Consistent marginals for the spin-½ Ising two-leg ladder with a field along z

Each cell n ∈ ℤ has spins aₙ and bₙ of length ½ (ħ = 1), and

H = Σₙ [−aˣₙaˣₙ₊₁ − bˣₙbˣₙ₊₁ + 0.25 aˣₙbˣₙ − aᶻₙ − bᶻₙ].

Bound the ground-state energy per cell, e, by requiring a cluster's density matrix to look translation invariant.

Gaps and percentages come from the printed, rounded numbers, unless stated otherwise.

On the consecutive sites a₁, b₁, a₂, b₂, a₃ (written a₁…a₃), sharing each term equally among its copies gives

K = −(1/2) (aˣ₁aˣ₂ + aˣ₂aˣ₃ + bᶻ₁ + bᶻ₂) − bˣ₁bˣ₂ + (1/8) (aˣ₁bˣ₁ + aˣ₂bˣ₂) − (1/3) (aᶻ₁ + aᶻ₂ + aᶻ₃),

whose translates add up to H. The sectors of K begin at −1.10968 for even parity of the number of steps down from all spins up and −0.935 for odd. So e ≥ −1.10968 (bounds are verified and rounded outwards). Averaged over translations, the true state has the same reduced density matrix (marginal) on a₁b₁a₂ and a₂b₂a₃, and minimizing ⟨K⟩ under that condition raises the bound to −1.10089. To see what matters, each row below requires one more operator to have the same mean on all its copies in the cluster. Each was picked for its gain and simplicity, from up to 13 tried at that step. Any last rows that gained almost nothing are left out.

operator | copies' means in the previous optimal density matrix | e ≥ | part of the full gain so far | lost if only this row is dropped (from unrounded values)
aᶻₙ | 0.459, 0.431, 0.463 | −1.10172 | 91% | 97%
aˣₙbˣₙ | −0.038, −0.025 | −1.10133 | 95% | 3%
aˣₙaˣₙ₊₁ | 0.084, 0.087 | −1.10121 | 96% | 2%
bʸₙaʸₙ₊₁ | 0.003, 0.009 | −1.10115 | 97% | 0.7%

The multipliers of these conditions add terms that cancel between translates. Rounded, they give the certificate

K′ = −0.6 aˣ₁aˣ₂ − 0.4 aˣ₂aˣ₃ − bˣ₁bˣ₂ + 0.1 aˣ₁bˣ₁ + 0.15 aˣ₂bˣ₂ − 0.2 aᶻ₁ − 0.8 aᶻ₂ − 0.5 bᶻ₁ − 0.5 bᶻ₂.

The multiplier of bʸₙaʸₙ₊₁ rounds to zero. The sectors of K′ begin at −1.10138 for even parity and −1.10138 for odd. So e ≥ −1.10138. The last row's −1.10115 uses the multipliers before rounding, and the full −1.10089 uses all the conditions, in separate certificates.

Matrix-product states of bond dimension χ give e ≤ −1.037 (χ = 2) and −1.0667 (χ = 4 to 32). The best product state found has −1.0069, so the correlation energy is about 0.0598. The table's three lower bounds impose no condition, equal means for the terms of H, and equal marginals. The gap from the third to −1.0667 is given relative to the correlation energy.

best cluster tried of each length | states | no condition | terms of H | marginals | gap | time
a₁…b₂ | 16 | −1.122 | −1.122 | −1.122 | 92% | 0.03 s
a₁…a₃ | 32 | −1.10968 | −1.10114 | −1.10089 | 57% | 0.03 s
a₁…b₃ | 64 | −1.097 | −1.082 | −1.082 | 26% | 0.06 s
a₁…a₄ | 128 | −1.093 | −1.0766 | −1.0758 | 15% | 0.2 s
a₁…b₄ | 256 | −1.088 | −1.0716 | −1.0716 | 8.2% | 1 s

Hence −1.0716 ≤ e ≤ −1.0667. The lower bound comes from the marginals on a₁…b₄, by a separate certificate that is not printed. On a₁…b₄, operators outside H add nothing to the digits of −1.0716.

uncertified mean | optimum on 5 spins | on 8 | trial state
aˣₙaˣₙ₊₁ | 0.086 | 0.075 | 0.066
bˣₙbˣₙ₊₁ | 0.113 | 0.075 | 0.066
aˣₙbˣₙ | −0.026 | −0.029 | −0.026
aᶻₙ | 0.452 | 0.457 | 0.464
bᶻₙ | 0.444 | 0.457 | 0.464
bʸₙaʸₙ₊₁ | 0.008 | 0.004 | 0.004

The optimum has entropy under 0.01 bits on a₁…a₃ but 0.57 on a₁b₁a₂, a drop that no translation-invariant state can have. On a₁…b₄ the drop is 0.49 bits.

With coefficient g on O = aᶻₙ + bᶻₙ, equal marginals within a₁…a₄ and freshly optimized trial states with χ ≤ 16 give:

g | e ≥ | e ≤ | product state | gap | ⟨O⟩ at the optimum | in the trial state
−0.25 | −0.590625 | −0.590533 | −0.590278 | 36% | 0.229 | 0.226
−0.5 | −0.6843 | −0.6780 | −0.6736 | 143% | 0.544 | 0.483
−1 | −1.0758 | −1.0667 | −1.0069 | 15% | 0.908 | 0.927
−1.5 | −1.5472 | −1.5435 | −1.5000 | 8.5% | 0.965 | 0.970
−2 | −2.0344 | −2.0324 | −2.0000 | 6.2% | 0.981 | 0.984